A one-dimensional cluster ABCD with contact forces

The real line holds one particle A of mass 1, one particle B of mass 2, one particle C of mass 2 and one particle D of mass 3. H = Σpᵢ²/2mᵢ + Σgᵢⱼδ(xᵢ − xⱼ) over six pairs (ħ = 1), where g(AB) = −3, g(AC) = −4, g(AD) = −2, g(BC) = −1, g(BD) = 1 and g(CD) = −2. Is ABCD stable, and where is the bottom E of its spectrum?

Decimal bounds, including those on the margin of stability, are rounded outwards (lower ones down, upper ones up). Percentages come from the printed bounds.

A pair of reduced mass μ has the cusp exp(−κ|x|), with κ = −μg: κ(AB) = 3 × 2/3 = 2, κ(AC) = 4 × 2/3 = 8/3, κ(AD) = 2 × 3/4 = 3/2, κ(BC) = 1 × 1 = 1, κ(BD) = −1 × 6/5 = −6/5 and κ(CD) = 2 × 6/5 = 12/5. So AB is bound at −½ × 2 × 3 = −3, AC is bound at −½ × 8/3 × 4 = −16/3, AD is bound at −½ × 3/2 × 2 = −3/2, BC is bound at −½ × 1 × 1 = −1/2 and CD is bound at −½ × 12/5 × 2 = −12/5.

Hall–Post: the internal kinetic energy is the sum of the pairs' relative ones with weights (mᵢ + mⱼ)/8, and each weight divides that pair's energy. Dropping the BD repulsion leaves E ≥ −3/(3/8) − (16/3)/(3/8) − (3/2)/(1/2) − (1/2)/(1/2) − (12/5)/(5/8) = −6764/225 ≥ −30.0623.

Barta: E is at least the least Hψ/ψ of any positive ψ. The product ψ of the six cusps cancels every δ, and decays in each gap at the rate a = Σκ of the pairs spanning it. With vᵢ = −∂ᵢ ln ψ/mᵢ, the twelve orderings up to reflection have
ordering | a | v | Hψ/ψ = −Σ½mv² | probability
ABCD | 37/6, 119/30, 27/10 | −37/6, 11/10, 19/30, 9/10 | −546/25 | 0.0735
ABDC | 37/6, 119/30, 91/15 | −37/6, 11/10, −7/10, 91/30 | −754/25 | 0.0327
ACBD | 37/6, 69/10, 27/10 | −37/6, −11/30, 21/10, 9/10 | −1858/75 | 0.0422
ACDB | 37/6, 69/10, 9/5 | −37/6, −11/30, 17/10, 9/10 | −1822/75 | 0.0633
ADBC | 37/6, 88/15, 91/15 | −37/6, 1/10, −1/10, 91/30 | −706/25 | 0.0221
ADCB | 37/6, 88/15, 9/5 | −37/6, 1/10, 61/30, 9/10 | −1798/75 | 0.0745
BACD | 9/5, 119/30, 27/10 | −9/10, −13/6, 19/30, 9/10 | −358/75 | 0.2517
BADC | 9/5, 119/30, 91/15 | −9/10, −13/6, −7/10, 91/30 | −982/75 | 0.1120
BCAD | 9/5, 88/15, 27/10 | −9/10, −61/30, 19/6, 9/10 | −838/75 | 0.1702
BDAC | 9/5, 69/10, 91/15 | −9/10, −17/10, 5/6, 91/30 | −1102/75 | 0.0644
CABD | 91/15, 69/10, 27/10 | −91/30, −5/6, 21/10, 9/10 | −1138/75 | 0.0429
CBAD | 91/15, 88/15, 27/10 | −91/30, 1/10, 19/6, 9/10 | −386/25 | 0.0505
The least value, in ABDC, proves E ≥ −754/25 = −30.1600. The probabilities go as 1/Πa, and averaging with their unrounded values gives E ≤ −14.5322.

The v need not be a gradient. Squaring ∂ᵢ + mᵢvᵢ proves E ≥ −max Σ½mv² whenever the separation speeds of two neighbours, before and after their exchange, add up to at least −2g: 6 for AB, 8 for AC, 4 for AD, 2 for BC, −2 for BD and 4 for CD. The optimum rounds to this, with v reversed and negated in mirror images.
ordering | v | Σ½mv²
ABCD | −5.32, 0.3, 0.26, 1.4 | 17.2488
ABDC | −4.61, 0.96, −0.6, 2.26 | 17.19525
ACBD | −5.15, −0.2, 1.84, 0.62 | 17.26345
ACDB | −5.17, −0.35, 1.48, 0.7 | 17.26255
ADBC | −4.87, 0.23, −0.21, 2.29 | 17.226
ADCB | −4.93, −0.39, 1.78, 1.28 | 17.1874
BACD | −2.76, −2.38, 0.98, 1.97 | 17.23155
BADC | −2.36, −1.93, 0.12, 3.13 | 17.25055
BCAD | −1.97, −2.17, 2.47, 1.93 | 17.2276
BDAC | −1.01, −1.7, 0.25, 3.43 | 17.15125
CABD | −3.35, −0.3, 2.19, 0.88 | 17.2252
CBAD | −2.99, −0.79, 2.72, 1.62 | 17.2
In ACDB, for instance, AC has 4.82 + 3.18 = 8 with CADB, CD has 1.83 + 2.17 = 4 with ADCB and DB has −0.78 − 1.22 = −2 with ACBD. Hence E ≥ −17.26345.

For an upper bound, let the rate in a gap depend freely on the two groups that it separates: a = 5.4 for A–BCD, 3.2 for B–ACD, 6.2 for C–ABD, 4.1 for D–ABC, 5.4 for AB–CD, 6.9 for AC–BD and 6.7 for AD–BC.
ordering | probability | v | Σ½mv² | contacts Σga
ABCD | 0.0875 | −5.4, 0, 0.65, 41/30 | 17.80 | −16.2 − 5.4 − 8.2 = −29.8
ABDC | 0.0578 | −5.4, 0, −4/15, 3.1 | 24.30 | −16.2 + 5.4 − 12.4 = −23.2
ACBD | 0.0685 | −5.4, −0.75, 1.4, 41/30 | 19.90 | −21.6 − 6.9 + 4.1 = −24.4
ACDB | 0.0877 | −5.4, −0.75, 37/30, 1.6 | 19.98 | −21.6 − 13.8 + 3.2 = −32.2
ADBC | 0.0466 | −5.4, −13/30, 0.25, 3.1 | 24.53 | −10.8 + 6.7 − 6.2 = −10.3
ADCB | 0.0903 | −5.4, −13/30, 1.75, 1.6 | 20.48 | −10.8 − 13.4 − 3.2 = −27.4
BACD | 0.1476 | −1.6, −2.2, 0.65, 41/30 | 8.204 | −9.6 − 21.6 − 8.2 = −39.4
BADC | 0.0976 | −1.6, −2.2, −4/15, 3.1 | 14.70 | −9.6 − 10.8 − 12.4 = −32.8
BCAD | 0.1190 | −1.6, −1.75, 2.6, 41/30 | 11.80 | −3.2 − 26.8 − 8.2 = −38.2
BDAC | 0.0764 | −1.6, −37/30, 0.7, 3.1 | 14.70 | 3.2 − 13.8 − 24.8 = −35.4
CABD | 0.0596 | −3.1, −0.7, 1.4, 41/30 | 14.62 | −24.8 − 20.7 + 4.1 = −41.4
CBAD | 0.0614 | −3.1, −0.25, 2.6, 41/30 | 15.85 | −6.2 − 20.1 − 8.2 = −34.5
The unrounded entries give E ≤ −16.1610, and sums of 3, 8 and 24 such functions give −16.2264, −16.4448 and −16.4956 (1.1 s).

Against E ≤ −16.4956, relative gaps are 82% for Hall–Post, 83% for Barta and 4.4% for the unrounded v, whose bound is −17.2237 (30 ms). Dropping the BD repulsion lowers that to −18.716. Uncertified, the optimum's multipliers (and the trial state) give probability 0.092 (0.127) to BACD, 0.088 (0.105) to BCAD and 0.087 (0.098) to BADC, the trial state's three likeliest orderings, while ⟨δ⟩ is 2.70 (2.51) for AB, 3.40 (3.31) for AC, 2.73 (2.58) for AD, 2.12 (2.24) for BC, 1.11 (1.52) for BD and 3.15 (3.17) for CD.

The same bound on the fragments gives thresholds of at least −12.0532 for B + ACD, at least −11.1927 for D + ABC, −27/5 for AB + CD, −16/3 for AC + BD, at least −4.6595 for C + ABD, at least −2.6547 for A + BCD and −2 for AD + BC. So ABCD is stable, by at least 4.4424, or about 27% of |E|.